112 electrons with spin and two valleys in a two-dimensional parabolic dot

N = 112 electrons with spin and two valleys have H = Σ½(pᵢ² + rᵢ²) + ΣV(rᵢⱼ) on ℝ², in oscillator units, with V = 0.25/r for each of 6216 pair distances r. E is the ground-state energy.

Bounds are rounded outwards (lower ones down, upper ones up). Gaps come from the printed numbers.

Filling shells gives 4 × 1 + 8 × 2 + 12 × 3 + 16 × 4 + 20 × 5 + 24 × 6 + 28 × 7 = 560 for V = 0, of which 559 is internal. Keeping fractions x of the internal kinetic energy and y of the trap leaves 559√(xy).

Tangent: convexity in r² gives 1/r ≥ 3/(2 × 3.8) − r²/(2 × 3.8³). Over 6216 pairs that uses 112 × 0.25/3.8³ = 0.51028 of the trap, so E ≥ 1 + 559√0.48972 + 2331/3.8, at least 1005.60.

Pairs: give them 0.05 of the kinetic energy and 0.53 of the trap, as 0.1p²/112 + 0.53r²/224 + 0.25/r each. Its levels are certified to be at least 0.1024 if even and 0.1025 if odd, and the Young diagram [4²⁸] allows the most even pairs, (6216 − 1344)/2 = 2436. So E ≥ 1 + 559√(0.95 × 0.47) + 2436 × 0.1024 + 3780 × 0.1025 ≥ 1011.42. Giving them everything, as Hall and Post do, yields 871.34.

Onsager: centre a countercharge 112 on the centre of mass, ρ = 0, with surface density ∝ √(4.75² − ρ²). In the plane its potential is at least 84π(1 − ρ²/45.125)/4.75, and its self-energy is 3763.2π/4.75. Spreading each electron on a sphere of radius 4.75/√336 costs at most √336/4.75. As field energy is positive, ΣV + 0.61559 × ½Σρᵢ² ≥ 0.25 × (3733.403 − 432.209) up to rounding, so E ≥ 1 + 559√0.38441 + 825.299, at least 1172.88.

From above, take the closed-shell determinant at internal frequency Ω. By relative quanta q, with 1/r in units of √(πΩ/2):
q | pairs | ⟨1/r⟩ | product
0 | 208929/512 | 1 | 408.064
1 | 121555/128 | 1/2 | 474.824
2 | 164745/256 | 1/2 | 321.768
3 | 135695/128 | 3/8 | 397.544
4 | 303135/512 | 3/8 | 222.023
5 | 54915/64 | 5/16 | 268.140
6 | 54831/128 | 5/16 | 133.865
7 | 35595/64 | 35/128 | 152.078
8 | 126063/512 | 35/128 | 67.325
9 | 35175/128 | 63/256 | 67.628
10 | 25641/256 | 63/256 | 24.649
11 | 10395/128 | 231/1024 | 18.320
12 | 9009/512 | 231/1024 | 3.969
The sum is 2560.197, so the energy is 1 + 279.5(Ω + 1/Ω) + 802.183√Ω, and Ω = 0.59 gives E ≤ 1255.81.

Relative to the shift 1255.81 − 560, the gaps are 36% for the tangent, 35% for pairs and 12% for Onsager, so 1172.88 ≤ E ≤ 1255.81.

For other N:
N | free | tangent point | tangent bound | radius | Onsager | Ω | upper
56 | 200 | 3.15 | 332.19 | 3.95 | 371.32 | 0.64 | 406.69
111 | 553 | 3.8 | 991.55 | 4.75 | 1155.83 | 0.59 | 1237.87
113 | 568 | 3.8 | 1020.41 | 4.75 | 1190.61 | 0.59 | 1274.51
224 | 1584 | 4.65 | 3068.85 | 5.8 | 3708.93 | 0.55 | 3902.22